A particle in a polyomino of 15 squares with three partitions

A B · · ·
C D E · ·
F G H I J
K L M N O

A to O are unit squares. Walls of zero thickness stand between D and E, between G and H and between G and L. Bound the lowest eigenvalue λ of the continuum −∇² in the lettered region, with ψ = 0 on its walls. Where is the coarse lower bound's slack?

Bounds are rounded outwards (lower ones down, upper ones up). Gaps come from the printed bounds.

Enlarging the region lowers λ, so the enclosing 5×4 box gives λ ≥ π²(1/25 + 1/16) ≥ 1.011. Rounding it into a disc of the same area 15 also lowers it (Faber–Krahn), so λ ≥ 2.4048²π/15 ≥ 1.211. Along a wall-to-wall chord of length ℓ, the kinetic energy is at least π²/ℓ² per unit probability. Summed over the axis-parallel chords through a point, 1/ℓ² is 1/25 + 1/16 = 41/400 in K; 1/25 + 1/9 = 34/225 in M; 1/9 + 1/9 = 2/9 in H; 1/25 + 1/4 = 29/100 in N and O; 1/16 + 1/4 = 5/16 in A, C and F; 1/9 + 1/4 = 13/36 in B, D, G, I and J; and no less in E and L. So λ ≥ 41π²/400 ≥ 1.011.

The inscribed 2×3 rectangle ABCDFG gives λ ≤ 13π²/36 ≤ 3.565. A better trial state mixes the normalized ground states of three rectangles, each extended by zero: u₁ on HIJMNO (3×2, level 3.565), u₂ on KLMNO (5×1, level 10.27) and u₃ on EHM (1×3, level 10.97). Where they overlap, (∫uᵢuⱼ, ∫∇uᵢ·∇uⱼ) is (0.439, 1.26) for u₁u₂; (0.290, 0.637) for u₁u₃; (0.202, 0.302) for u₂u₃. These are rounded to the safe side, and ψ = 50u₁ + 2u₂ + 3u₃ has ∫ψ² ≥ 2690.224 and ∫|∇ψ|² ≤ 9499.034, so λ ≤ 3.531.

Hersch's method gives each shared edge its own number p, and adds p∫ψ² over that edge to the energy on one side and −p∫ψ² on the other, which changes nothing in total. Each square then separates into intervals with these Robin coefficients at their ends (∞ at walls), and λ is at least the lowest square's level. The table gives each interval's two coefficients and its ground state, with rounded constants and coordinates measured within the square, and adds up the exact levels, each rounded down.

square | x ends: ground state | y ends: ground state | level ≥
A | (∞, 0.01): sin(1.58x) | (−0.7, ∞): sin(0.921(1−y)) | 2.487 + 0.847 = 3.334
B | (−0.01, ∞): sin(1.56(1−x)) | (−0.69, ∞): sin(0.935(1−y)) | 2.447 + 0.874 = 3.321
C | (∞, −0.02): sin(1.56x) | (0.31, 0.7): cos(0.950y − 0.32) | 2.427 + 0.902 = 3.329
D | (0.02, ∞): sin(1.58(1−x)) | (0.23, 0.69): cos(0.902y − 0.25) | 2.507 + 0.814 = 3.321
E | (∞, ∞): sin(πx) | (−2.59, ∞): sinh(2.56(1−y)) | 9.869 − 6.550 = 3.319
F | (∞, 0.51): sin(1.84x) | (0.35, −0.31): sinh(0.260y + 0.96) | 3.389 − 0.068 = 3.321
G | (−0.51, ∞): sin(1.15(1−x)) | (∞, −0.23): sin(1.41y) | 1.333 + 1.985 = 3.318
H | (∞, −0.12): sin(1.49x) | (−0.14, 2.59): sin(1.05(1−y) + 0.39) | 2.221 + 1.107 = 3.328
I | (0.12, 0.69): cos(0.834x − 0.14) | (0.08, ∞): sin(1.62(1−y)) | 0.695 + 2.624 = 3.319
J | (−0.69, ∞): sin(0.935(1−x)) | (−0.01, ∞): sin(1.56(1−y)) | 0.874 + 2.447 = 3.321
K | (∞, −0.39): sin(1.27x) | (∞, −0.35): sin(1.31y) | 1.622 + 1.715 = 3.337
L | (0.39, −2.53): cosh(2.55x + 0.15) | (∞, ∞): sin(πy) | −6.517 + 9.869 = 3.352
M | (2.53, −0.43): sin(0.765x + 0.29) | (∞, 0.14): sin(1.66y) | 0.585 + 2.739 = 3.324
N | (0.43, 0.7): cos(1.01x − 0.40) | (∞, −0.08): sin(1.52y) | 1.018 + 2.304 = 3.322
O | (−0.7, ∞): sin(0.921(1−x)) | (∞, 0.01): sin(1.58y) | 0.847 + 2.487 = 3.334

Hence λ ≥ 3.318, set by G. Subdividing tightens this. Each row below uses the optimal p on its grid for the lower bound, and Rayleigh–Ritz with piecewise biquadratic functions for the upper one. Graded parts grow as 1:3:5:… from both ends.

parts per side | numbers p | functions | lower | upper | gap/upper | time
1 | 18 | 37 | 3.324 | 3.458 | 3.9% | 8 ms
2 equal | 96 | 193 | 3.358 | 3.425 | 2.0% | 20 ms
4 equal | 432 | 865 | 3.386 | 3.418 | 0.94% | 50 ms
8 equal | 1824 | 3649 | 3.401 | 3.416 | 0.44% | 0.2 s
8 graded | 1824 | 3649 | 3.4076 | 3.4141 | 0.19% | 0.2 s
16 graded | 7488 | 14977 | 3.4119 | 3.4139 | 0.059% | 0.8 s

The certificate's 3.318 closes 96% of the gap between Faber–Krahn's 1.211 and the upper bound 3.4139.

With undivided squares, the best p makes all 15 levels equal, and their Lagrange multipliers act as probabilities. On the best trial state the 15 inequalities have a total slack of 3.4139 − 3.324 ≈ 0.090. The shares, uncertified, are:

square | multiplier | trial probability | slack
I | 28.6% | 29.1% | 9.9%
N | 26.8% | 28.2% | 0.6%
H | 15.2% | 13.2% | 46.1%
M | 13.1% | 12.4% | 32.7%
J | 7.3% | 8.2% | <0.1%
O | 7.4% | 8.2% | 0.1%
E | 0.7% | 0.3% | 5.9%
L | 0.5% | 0.3% | 4.5%
the other seven together | 0.4% | 0.1% | 0.2%